Bose–Hubbard model on the triangular bilayer at fixed chemical potential: moment bootstrap

Each site of the infinite triangular bilayer (one layer directly above the other) holds any number of bosons, n = b†b. A site has 6 in-plane bonds and 1 interlayer bond.
H = −Σ_in-plane (b_i†b_j + h.c.) − Σ_interlayer (b_i†b_j + h.c.) + 4 Σ n_i(n_i − 1) + Σ n_i.
Bound e, the lowest energy per site over all particle numbers.

Bounds and proved ranges are rounded outwards (lower ends down, upper ends up). Gaps come from the rounded bounds.

For a first lower bound, dropping (b_i − b_j)†(b_i − b_j) ≥ 0 from every bond leaves 4n(n − 1) − 6n on each site. For n = 0, 1, 2, … this convex function starts 0, −6, −4, 6, so e ≥ −6.

Trial states give the upper bounds −3.102 from a mean-field product with ⟨n⟩ = 0.98 and |⟨b⟩| = 0.94; −3.123 from a product of clusters of 4 sites.

The bootstrap works with the moments of a large periodic lattice's ground state, which stays a ground state when averaged over the space group, complex conjugation and the global phase. Let 1 be a neighbour of site 0 across an in-plane bond and 2 be a neighbour across an interlayer bond, and average over the choices. Then
e = ⟨n⟩ + 4⟨b†²b²⟩ − 6⟨b₀†b₁⟩ − ⟨b₀†b₂⟩.
Minimizing this under constraints that the ground state obeys gives a lower bound. For any operators O, the matrix ⟨O†O′⟩ is positive (positivity), and ⟨[H, O]⟩ = 0 (stationarity). As no O can lower the energy, the matrix G(O, O′) = ½⟨O†[H, O′] + O′†[H, O]⟩ is positive too (stability). For example,
G(b, b) = −⟨n⟩ − 8⟨b†²b²⟩ + 6⟨b₀†b₁⟩ + ⟨b₀†b₂⟩
G(b†, b†) = 1 + 17⟨n⟩ + 8⟨b†²b²⟩ − 6⟨b₀†b₁⟩ − ⟨b₀†b₂⟩
G(n, n) = 6⟨b₀†b₁⟩ + ⟨b₀†b₂⟩
G(b², b²) = −10⟨b†²b²⟩ − 16⟨b†³b³⟩ + 12⟨b₀†²b₀b₁⟩ + 2⟨b₀†²b₀b₂⟩
G(b†b², b†b²) = −9⟨b†²b²⟩ − 25⟨b†³b³⟩ − 8⟨b†⁴b⁴⟩ + 12⟨b₀†²b₀b₁⟩ + 2⟨b₀†²b₀b₂⟩ + 6⟨b₀†³b₀²b₁⟩ + ⟨b₀†³b₀²b₂⟩
G(b†², b†²) = 20 + 136⟨n⟩ + 106⟨b†²b²⟩ + 16⟨b†³b³⟩ − 24⟨b₀†b₁⟩ − 4⟨b₀†b₂⟩ − 12⟨b₀†²b₀b₁⟩ − 2⟨b₀†²b₀b₂⟩
G(b, b†b²) = −9⟨b†²b²⟩ − 8⟨b†³b³⟩ + 6⟨b₀†²b₀b₁⟩ + ⟨b₀†²b₀b₂⟩

The first rung is positivity for the operators 1, b₀², b₀³, and b, b† and n on site 0 and its 7 neighbours. Later rungs add stationarity and stability, which grow with the moments in use, and these groups of operators with their adjoints (not counting any that the first rung has):
hops (14 operators): b_i†b_j, n_j on bonds at site 0
far (36 operators): b within two steps
cubics (72 operators): b_i, n_i b_i, n_i b_j, b_i†b_j² on the hops' bonds
pairs (29 operators): b_i², b_i b_j there
quartics (43 operators): b_i†²b_i², b_i†²b_i b_j, n_i n_j there
integers: ⟨O†(n₀ − m)(n₀ − m − 1)O′⟩ is positive, for m = 0…3 and O of degree 2 or less
Each dual certificate is checked in interval arithmetic. Its residual is controlled by a priori bounds ⟨b†ᵏbᵏ⟩ ≤ 1.8, 1.6, 2.0, 2.8, … for k = 1, 2, …, which follow from G(bᵏ, bᵏ) ≥ 0.

Each row keeps the earlier constraints. Where there was a choice, the first column shows the gap that each candidate would leave, and the best was taken. Gaps to −3.123 are relative to the size of the best trial state's hopping energy, which is 6.23.
gap if added | added | moments | largest matrix | e ≥ | gap | seconds (other candidates excluded)
– | first rung | 13 | 9 | −6.251 | 50% | 0.02
– | stationarity and stability | 22 | 9 | −6.251 | 50% | 0.02
hops 9.2%, far 50%, cubics 9.0%, pairs 50%, quartics 39%, integers 46% | cubics | 107 | 44 | −3.681 | 9.0% | 0.09
hops 5.2%, far 8.2%, pairs 7.7%, quartics 5.6%, integers 6.2% | hops | 169 | 44 | −3.449 | 5.2% | 0.2
far 5.1%, pairs 4.8%, quartics 4.1%, integers 4.6% | quartics | 842 | 66 | −3.378 | 4.1% | 3
far 3.1%, pairs 4.1%, integers 4.1% | far | 1121 | 66 | −3.316 | 3.1% | 7
pairs 3.1%, integers 3.1% | integers | 1121 | 66 | −3.315 | 3.1% | 6
– | pairs | 1121 | 66 | −3.312 | 3.0% | 6
The last rung has 97 stationarity equations. Its gap is 6.8% without stability, 4.6%* without quartics, 4.5% without hops, 4.4% without cubics, 4.0% without far, 3.1% without integers, 3.1% without pairs and 3.1% without stationarity. An asterisk means that the solver stalled short of the optimum, and the entry is the best that was certified with those constraints or some of them.

Some optimal moments of the first and last rungs follow. They are uncertified, and quantities at an optimum use their unrounded values. Extremizing a moment on the last rung, with the energy held below the best trial state's, proves a range for it. A dash marks a first-rung moment that isn't in e, or a range that wasn't calculated.
moment | first rung | last rung | proved range
⟨n⟩ | 1.25 | 1.00 | 0.91 to 1.07
⟨b†²b²⟩ | 0.31 | 0.51 | 0.42 to 0.60
⟨b₀†b₁⟩ | 1.25 | 0.91 | 0.81 to 0.96
⟨b₀†b₂⟩ | 1.250 | 0.907 | –
⟨n₀n₁⟩ | – | 0.931 | –
⟨b†³b³⟩ | – | 0.145 | –
At the last optimum, G(b, b†b²)² ≤ G(b, b) G(b†b², b†b²) reads 1.22² ≤ 1.26 × 2.46. The bounds leave open whether the density is exactly 1. Maximizing e under the same constraints, with no trial state, gives e ≤ −0.025. In all, −3.312 ≤ e ≤ −3.123. Fitted to the last rung's moments, the operator A ≈ b₀ + 0.53n₀b₀ − 0.25 Σ_in-plane b_j + 0.25 Σ_interlayer b_j + 0.015n₀ Σ_in-plane b_j − 0.015n₀ Σ_interlayer b_j − 0.09 Σ_in-plane n_j b_j + 0.25 Σ_interlayer n_j b_j has ⟨A†A⟩ = 0.00070 before rounding, against 1.0 for its first term alone, so its square is a nearly tight constraint.

With stationarity, stability, cubics, hops and quartics added, at other chemical potentials:
coefficient of Σ n | e ≥ | trial state's e | ⟨n⟩
5 | −0.50 | −0.38 | 0.21 to 0.49
3 | −1.65 | −1.44 | 0.55 to 0.81
−1 | −5.66 | −5.36 | 1.12 to 1.36
−3 | −8.48 | −8.13 | 1.39 to 1.62